First hole band in a continuum model of twisted bilayer MoTe₂ at 2°

Take a moiré period of 10.1 nm and a mass of 0.6 mₑ, rounded so that a wave p = (h, j), in reciprocal vectors 60° apart, costs 33|p|² = 33(h² + hj + j²) meV. Summing over g = (1, 0), (−1, 1), (0, −1), and with illustrative couplings, one valley's holes see −42 Σ cos(g·r + 75°) in layer 1 and −42 Σ cos(g·r − 75°) in layer 2. Tunnelling out of layer 2 multiplies by −13 Σ exp(iq·r), over q = (−1/3, −1/3), (2/3, −1/3), (−1/3, 2/3). Bloch vector k has p = k + G + K in layer 1 and k + G − K in layer 2, with K = (1/3, 1/3). G is any reciprocal vector. With bands E₁(k) ≤ E₂(k) ≤ …, bound the first one's width W and the gap Δ = min E₂ − max E₁, and test whether the band is topological.

Bounds not marked as approximate are rounded outwards (lower ones down, upper ones up), scaled squared distances up and margins down. Percentages and bounds on W and Δ come from the printed numbers.

The potential is at least −89.1 and the tunnelling at most 39 in norm, so H ≥ 33|p|² − 128.1. Using that on the waves beyond a cutoff, in the Schur complement, gives a lower matrix to set against Ritz's. At Γ and ±K, combine each wave with its turns by 120°, which takes (1, 0) to (−1, 1), and by 240°, weighted by 1, ωᵐ and ω²ᵐ, with ω = exp(2πi/3). H conserves this rotation index m, and the waves with |p|² ≤ 1/3 give these small matrices:

k | m | layer: diagonal entry | size of coupling | lowest level ≤ | with more waves
Γ | 0 | 1: 11 − 42 cos 75° ≈ 0.13; 2: 11 − 42 cos 75° ≈ 0.13 | 26 | −25.87 | [−38.08, −38.07]
Γ | 1 | 1: 11 − 42 cos 195° ≈ 51.57; 2: 11 − 42 cos 195° ≈ 51.57 | 13 | 38.57 | [−15.51, −15.50]
Γ | 2 | 1: 11 − 42 cos 315° ≈ −18.698; 2: 11 − 42 cos 315° ≈ −18.698 | 13 | −31.69 | [−43.39, −43.38]
K | 0 | 1: 11 − 42 cos 75° ≈ 0.13; 2: 0 | 13√3 | −22.45 | [−45.17, −45.16]
K | 1 | 1: 11 − 42 cos 315° ≈ −18.698 | – | −18.69 | [−41.46, −41.45]
K | 2 | 1: 11 − 42 cos 195° ≈ 51.57 | – | 51.57 | [−13.73, −13.72]

Inversion with the layers swapped gives −K the levels of K, with the same m. In the whole zone |k| ≤ 1/√3, and one lower matrix serves for all levels below −38 if the omitted waves lie higher:

waves | omitted waves at least | upper − lower for E₁ and E₂ at the corners
24 | 33(√(13/3) − 1/√3)² − 128.1 ≈ −53 | no bound
42 | 33(√(19/3) − 1/√3)² − 128.1 ≈ −4 | up to about 3.2
72 | 33(√(31/3) − 1/√3)² − 128.1 ≈ 101 | up to about 0.041
108 | 33(√(49/3) − 1/√3)² − 128.1 ≈ 268 | up to about 0.00050

The symmetry k → −k, the rotations and a mirror with complex conjugation leave 1/12 of the zone, a triangle with corners Γ = (0, 0), M = (1/2, 0) and K = (1/3, 1/3). Cut it into cells, and let μ ≤ E₁ be the lower matrix's least eigenvalue. For any point c, μ − 33|k − c|² is concave in k, so its least value at the corners bounds the whole cell. With rounded entries, four triangles give E₁ ≥ −45.84:

corners | μ there | c | 33 × squared distance to c | least difference
Γ, (1/4, 0), (1/6, 1/6) | −43.39, −44.47, −44.65 | (0.14, 0.11) | 1.56, 0.40, 0.18 | −44.95
(1/6, 1/6), (1/3, 1/12), K | −44.65, −44.96, −45.17 | (0.29, 0.24) | 0.98, 0.65, 0.49 | −45.66
(1/4, 0), M, (1/6, 1/6) | −44.47, −45.10, −44.65 | (0.36, 0.07) | 0.82, 0.49, 0.93 | −45.59
(1/3, 1/12), M, K | −44.96, −45.10, −45.17 | (0.41, 0.17) | 0.67, 0.72, 0.67 | −45.84

From above, freeze each cell's lowest state at its centre. Its energy is convex in k, so the corners prove E₁ ≤ −42.57:

corners | frozen state's energy there
Γ, (1/4, 0), (1/12, 1/12) | −42.57, −43.89, −43.76
(1/12, 1/12), (1/4, 0), (1/6, 1/6) | −43.66, −44.16, −44.41
(1/6, 1/6), M, K | −43.93, −44.18, −44.34
(1/4, 0), M, (1/6, 1/6) | −44.22, −44.35, −44.06

E₂ is bounded from below like E₁, after adding to the lower matrix a large multiple of the projector on the centre's lowest state, which has rank one. Conversely, E₁ ≤ −45.1657 at K, E₁ ≥ −43.3810 at Γ and E₂ ≤ −41.4587 at K, so Δ ≤ 1.9223 and W ≥ 1.7847. The slack is the distance to that, as a share of it. Now bisect the worst cell repeatedly, each half keeping its parent's bound if that is better. Here the corner values and distances aren't rounded.

triangles, at most | min E₁ ≥ | max E₁ ≤ | min E₂ ≥ | W ≤ | slack | time
4 | −45.82 | −42.57 | −42.38 | 3.25 | 82% | 0.3 s
16 | −45.231 | −43.380 | −41.492 | 1.851 | 3.7% | 1.2 s
64 | −45.1666 | −43.3806 | −41.4590 | 1.7860 | 0.073% | 4.2 s

So 1.7847 ≤ W ≤ 1.7860 and 1.9216 ≤ Δ ≤ 1.9223 meV. The band is isolated, with Δ/W ≥ 1.0, and has m = 2, 0 and 0 at Γ, K and −K. Up to sign, their sum is the Chern number modulo 3, so it isn't zero.

As the bias (half of which is added to layer 1, and half taken from the last layer) varies from its 0 meV, these are the lowest state's m and the least margin by which it lies below the next:

bias | Γ | K | −K
0 | 2, by 4.0 | 0, by 3.7 | 0, by 3.7
5 | 2, by 6.3 | 0, by 7.8 | 1, by 0.14
15 | 2, by 9.8 | 0, by 16 | 1, by 6.6
40 | 2, by 16 | 0, by 24 | 1, by 15
80 | 2, by 21 | 0, by 30 | 1, by 21

So bands 1 and 2 touch at −K between 0 and 5.